Local-energy lower bounds in the M = 0⁻ sector of charges −2, −1, +3 with masses 2, 1, 2 in a plane

Particles 1, 2 and 3 have charges −2, −1, +3 and masses 2, 1, 2, and move in a continuous plane, with 1/r potentials. With ħ = 1,
H = p₁²/4 + p₂²/2 + p₃²/4 − 6/r₁ − 3/r₂ + 2/r₁₂,
where r₁ and r₂ are measured from particle 3 and p₃ = −p₁ − p₂.
The M = 0⁻ sector has angular momentum 0 and odd parity under reflection. It has no s orbitals, so its continuum starts at E∞ = −8, the 2p energy of the pair (1, 3), whose reduced mass is 1. Bound the bottom E₁ of its spectrum from below without knowing any higher level, with gaps relative to the binding energy B = E∞ − E₁.

Bounds and the final range are rounded outwards (lower ends down, upper ends up). Gaps come from the printed numbers.

Barta's inequality. Every function of the sector is A times a function of r₁, r₂, r₁₂, with A = x₁y₂ − y₁x₂. Take φ = N exp(−S) with N = A, which needn't be normalizable. Writing ψ = φf gives ⟨H⟩ = ∫ |φ|² Σᵢ|∇ᵢf|²/(2mᵢ) + ⟨Hφ/φ⟩, so E₁ is at least the infimum of the local energy Hφ/φ = V + Σᵢ(ΔᵢS − |∇ᵢS|² + 2∇ᵢS·∇ᵢN/N)/(2mᵢ), as the kinetic energy annihilates N. The poles of the potential V cancel if S's slope in each distance is exactly that pair's reduced mass times its attraction, divided by ½ (in a plane) plus the order of N's zero where that pair meets, here 1 × 6/1.5, (2/3) × 3/1.5 and −(2/3) × 2/1.5. That gives S₀ = 4r₁ + (4/3)r₂ − (8/9)r₁₂ and, with θᵢ the angle at particle i,
Hφ/φ = −268/27 + (16/9) cos θ₁ + (32/27) cos θ₂ − (8/3) cos θ₃.
This is least on a straight line, since a stationary triangle would need all three cosines' coefficients to share a strict sign. With particle 1, 2 or 3 in the middle it is −356/27, −12 or −116/27, so E₁ ≥ −356/27. Dropping the repulsion and p₃² gives −18, which is worse. From above, 140 Hylleraas terms give E₁ ≤ −8.18266, which sets the scale B ≈ 0.1827.

Cubic corrections. Take S = S₀ + P/(ℓ² + r₁² + r₂²) with ℓ = 1, where the cubic P leaves those slopes unchanged wherever two particles meet. Hφ/φ is concave in P, so the best P solves a convex problem. Its terms were dropped one at a time, always the one least missed on a sample of triangles. The table admits them in the reverse order, and gives the best bound so far:
term added | E₁ ≥ | gap/B
r₁₂² | −356/27 | 27
r₂(r₁² − r₁₂²) | −12.01 | 21
r₁³ | −10.19 | 11
r₂³ | −9.97 | 9.8
[r₁r₂(r₁ + r₂ − r₁₂) + r₁₂(r₁² + r₂²)/2] | −9.83 | 9.0
r₁₂³ | −9.73 | 8.5
r₁(r₂² − r₁₂²) | −9.051 | 4.8
r₂² | −8.893 | 3.9
r₁² | −8.742 | 3.1
r₁₂(r₁² − r₂²) | −8.737 | 3.0
With all the terms, ℓ = 0.5 gives −8.762, ℓ = 3 gives −9.57 and ℓ = 8 gives −11.18.

Certificates. Clearing denominators turns Hφ/φ − E into a polynomial of degree 11, and its Bernstein coefficients are checked to be nonnegative on boxes of size and shape that cover all triangles, however large. With P's coefficients rounded, which can cost a little,
P = 0.82r₁₂² − 0.64r₁³ − 0.48r₂(r₁² − r₁₂²) proves E₁ ≥ −10.21;
P = 0.75r₁₂² − 0.66r₁³ − 0.24r₂³ − 0.39r₂(r₁² − r₁₂²) proves E₁ ≥ −9.98;
P = 0.761r₁² + 0.518r₂² + 0.476r₁₂² − 1.42r₁³ − 0.765r₂³ − 0.48r₁₂³ − 0.64r₁(r₂² − r₁₂²) − 1.05r₂(r₁² − r₁₂²) + 1.03[r₁r₂(r₁ + r₂ − r₁₂) + r₁₂(r₁² + r₂²)/2] proves E₁ ≥ −8.759. On a few triangles, the local energy of S₀ compares as follows with that for the last P, whose three parts use the unrounded slopes:
r₁, r₂, r₁₂ | Hφ/φ for S₀ | S's three slopes | V | terms linear in S | quadratic term | Hφ/φ
0.3, 0.6, 0.3 | −13.19 | 4.06, 1.30, −0.409 | −18.33 | 22.24 | −12.55 | −8.64
0.3, 0.6, 0.6 | −9.11 | 4.04, 1.40, −0.140 | −21.67 | 24.46 | −10.09 | −7.30
0.3, 1.5, 1.2 | −13.19 | 3.99, 0.672, 0.324 | −20.33 | 21.41 | −9.31 | −8.23
0.6, 0.3, 0.3 | −12.00 | 3.63, 1.46, −0.460 | −13.33 | 16.55 | −10.84 | −7.62
0.9, 1.2, 1.5 | −7.91 | 3.28, 1.11, 0.263 | −7.83 | 6.82 | −6.86 | −7.87
1.2, 1.5, 0.3 | −13.19 | 3.41, 1.10, −0.546 | −0.333 | 2.038 | −9.161 | −7.456
1.5, 0.6, 1.2 | −10.39 | 2.62, 1.59, 0.0258 | −7.33 | 8.51 | −6.71 | −5.53
1.8, 2.4, 3 | −7.91 | 2.94, 0.981, 0.322 | −3.92 | 2.94 | −5.65 | −6.63

What holds the cubic bound down at ℓ = 1. The dual optimum (uncertified) is a distribution over the triangles where Hφ/φ is least. Each row merges nearby triangles and shows the heaviest:
weight | r₁, r₂, r₁₂
65% | 0.49, 1.60, 1.78
12% | 0.405, 0.496, 0.091 (flat)
10% | infinitely large, as ≈ 0 : 1.00 : 1.00 (flat)
8% | infinitely large, as 1.00 : 1.00 : ≈ 0 (flat)
4% | ≈ 0, 1.08, 1.08 (flat)
1% | all others

Higher degrees. Take S = S₀ + P/(ℓ² + r₁² + r₂²)ⁿ, with P of degree 2n + 1 and ℓ from a coarse scan:
n | coefficients | ℓ | E₁ ≥ | gap/B | seconds
1 | 10 | 1 | −8.737 | 3.0 | 1
2 | 40 | 0.5 | −8.2099 | 0.15 | 7
3 | 98 | 0.3 | −8.18681 | 0.023 | 60
So −8.18681 ≤ E₁ ≤ −8.18266. The binding energy lies between 0.18266 and 0.18681.